Two-sided bounds on the ionization energies of H₂NNa

H₂NNa is planar (yz), with N–Na in that order along the twofold axis z. It has N–H = 1.02 Å, N–Na = 2.07 Å and ∠HNNa = 128°. Ĥ is the Coulomb Hamiltonian of 8 electrons (12 more are frozen) in 9 orbitals: 5a₁² 2b₂² 6a₁² 2b₁² of Hartree–Fock (RHF) in cc-pVDZ, and the span of their 5 most occupied MP2 natural virtuals. Its rounded integrals define a finite-basis problem, not the continuum one. Energies are in eV, with totals counted from E(RHF) = −217.438 Eh. The Fock levels are 5a₁ −25.94 (65% on N), 2b₂ −13.18 (57% on N), 6a₁ −9.74 (82% on N), 2b₁ −6.79 (93% on N), 3b₁ 20.00, 7a₁ 20.21, 3b₂ 20.66 (56% on H), 8a₁ 22.02 and 4b₂ 28.30. Percentages are uncertified weights of orbitals on sets of like atoms and, below, of vectors in excitations i → a of the RHF determinant (only the largest are listed).

ψ is the lowest of 1408 ¹A₁ states (in C₂v). Bound the vertical ionization energies I₁ ≤ I₂ ≤ …, counted within each symmetry, to ²B₁, ²A₁ and ²B₂ states of H₂NNa⁺ in the same orbitals, with trial spaces of up to n + 1 holes and n particles (1h, 2h1p, …) and sharp floors under higher levels. Bounds are rounded outwards. Widths are taken from the printed bounds; other table entries, intermediate steps and diagnostics use unrounded values.

As exceptions, the intervals for I + ε and comparisons between bounds come from the printed numbers. In the tables, the Ritz value θ₁ is an upper bound, and so is rounded up.

A converged Temple bound fixes ψ's energy at −3.2943. Counted from there, Ritz values θ_j are upper bounds on I_j. Let W be the Gram matrix of their residuals, with W₁₁ = σ₁². Let β_m be level m + 1, rounded down after an untimed diagonalization and proved by a Cholesky factorization, so that I_(m+1) ≥ β_m. If θ_m < β_m, the eigenvalues of the m×m matrix θ_j δ_jk − W_jk/√((β_m − θ_j)(β_m − θ_k)) are lower bounds on I₁ to I_m (Lehmann; Temple for m = 1).

²B₁ has 1496 states, beginning with 91% 2b₁ hole, 41% 2b₁² → 3b₁, 35% 6a₁ 2b₁ → 7a₁ and 37% 6a₁ 2b₁ → 8a₁, and β₁ = 22.74, β₂ = 24.72 and β₃ = 25.55. The bare 2b₁ hole has θ = 6.788 + 3.294, and 37% of its variance is from 2h1p terms; its largest part is 11% 6a₁ 2b₁ → 7a₁. At 4h3p, θ₁ = 5.678, θ₂ = 22.877, W₁₁ = 5.287, W₂₂ = 11.96 and |W₁₂| = 0.9089. Temple gives I₁ ≥ 5.678 − 5.287/(22.74 − 5.678) ≈ 5.36. For m = 2 the diagonal is 5.678 − 5.287/19.042 = 5.40 and 22.877 − 11.96/1.843 = 16.39, and the coupling 0.9089/√(19.042×1.843) = 0.153, so I₁ ≥ 5.39 and I₂ ≥ 16.39.
space | size | ms | θ₁ | σ₁ | I₁ ≥ (m = 1) | I₁ ≥ (m = 2) | I₁ ≥ (m = 3) | I₂ without β₁
1h | 1 | 3 | 10.09 | 15.9 | −9.86 | – | – | –
2h1p | 19 | 7 | 7.54 | 10.7 | −0.03 | – | – | ≤ 25.81
3h2p | 152 | 9 | 5.97 | 5.66 | 4.05 | −67.62 | – | [4.33, 23.97]
4h3p | 540 | 26 | 5.68 | 2.30 | 5.36 | 5.39 | 5.40 | [16.39, 22.88]
5h4p | 1061 | 130 | 5.640 | 1.17 | 5.559 | 5.567 | 5.570 | [22.23, 22.76]
6h5p | 1395 | 300 | 5.6301 | 0.217 | 5.6272 | 5.6275 | 5.6276 | [22.691, 22.747]
At 3h2p, m = 2 is 38 times looser than Temple.

²A₁ has 1552 states, beginning with 91% 6a₁ hole, 34% 5a₁ hole, 45% 2b₁² → 7a₁ and 33% 2b₁² → 8a₁, and β₁ = 21.75, β₂ = 23.68 and β₃ = 24.94. The bare 6a₁ hole has θ = 9.744 + 3.294, and 39% of its variance is from 2h1p terms; its largest part is 11% 6a₁ 2b₁ → 3b₁. At 2h1p, Temple gives I₁ ≥ 10.478 − 10.53²/(21.75 − 10.478) > 0.63.
space | size | ms | θ₁ | σ₁ | I₁ ≥ (m = 1) | I₁ ≥ (m = 2) | I₁ ≥ (m = 3) | I₂ without β₁
1h | 2 | 6 | 13.04 | 15.8 | −15.50 | – | – | ≤ 29.24
2h1p | 26 | 8 | 10.48 | 10.5 | 0.63 | – | – | ≤ 24.41
3h2p | 166 | 10 | 8.98 | 5.61 | 6.50 | −22.67 | −113 | [6.87, 22.55]
4h3p | 562 | 31 | 8.70 | 2.28 | 8.29 | 8.34 | 8.37 | [16.41, 21.87]
5h4p | 1096 | 150 | 8.656 | 1.18 | 8.548 | 8.562 | 8.568 | [21.30, 21.77]
6h5p | 1440 | 420 | 8.6455 | 0.217 | 8.6418 | 8.6423 | 8.6425 | [21.718, 21.754]
At 3h2p, m = 3 is 49 times looser than Temple.

²B₂ has 1528 states, beginning with 92% 2b₂ hole, 91% 2b₁² → 3b₂, 70% 6a₁² → 3b₂ and 73% 2b₂ 2b₁ → 3b₁, and β₁ = 22.20, β₂ = 27.65 and β₃ = 28.77. The bare 2b₂ hole has θ = 13.184 + 3.294, and 36% of its variance is from 2h1p terms; its largest part is 11% 2b₂ 6a₁ 2b₁ → 3b₁ 7a₁. At 3h2p, Temple gives I₁ ≥ 12.663 − 5.336²/(22.20 − 12.663) ≈ 9.67.
space | size | ms | θ₁ | σ₁ | I₁ ≥ (m = 1) | I₁ ≥ (m = 2) | I₁ ≥ (m = 3)
1h | 1 | 3 | 16.48 | 15.3 | −24.56 | – | –
2h1p | 23 | 8 | 14.28 | 10.7 | −0.10 | −29.68 | –
3h2p | 160 | 11 | 12.67 | 5.34 | 9.67 | 9.25 | −1679
4h3p | 552 | 29 | 12.43 | 2.38 | 11.84 | 12.04 | 12.07
5h4p | 1081 | 150 | 12.377 | 1.11 | 12.252 | 12.296 | 12.302
6h5p | 1419 | 330 | 12.3685 | 0.237 | 12.3627 | 12.3648 | 12.3650
At 5h4p, m = 3 is 1.7 times as tight as Temple. At 3h2p, m = 3 is 560 times looser than Temple.

The best bounds, including those from β, compare with Koopmans' theorem (ε is the Fock level, as rounded) as follows, for the distinct tabulated levels enclosed to within 2 eV:
state | largest part | I | width/I | Koopmans' −ε | I + ε
1 ²B₁ | 91% 2b₁ hole | [5.6276, 5.6301] | 0.044% | 6.79 | [−1.1624, −1.1599]
1 ²A₁ | 91% 6a₁ hole | [8.6425, 8.6455] | 0.035% | 9.74 | [−1.0975, −1.0945]
1 ²B₂ | 92% 2b₂ hole | [12.3650, 12.3685] | 0.028% | 13.18 | [−0.8150, −0.8115]
2 ²A₁ | 34% 5a₁ hole | [21.75, 21.754] | 0.018% | – | –
2 ²B₁ | 41% 2b₁² → 3b₁ | [22.74, 22.747] | 0.031% | – | –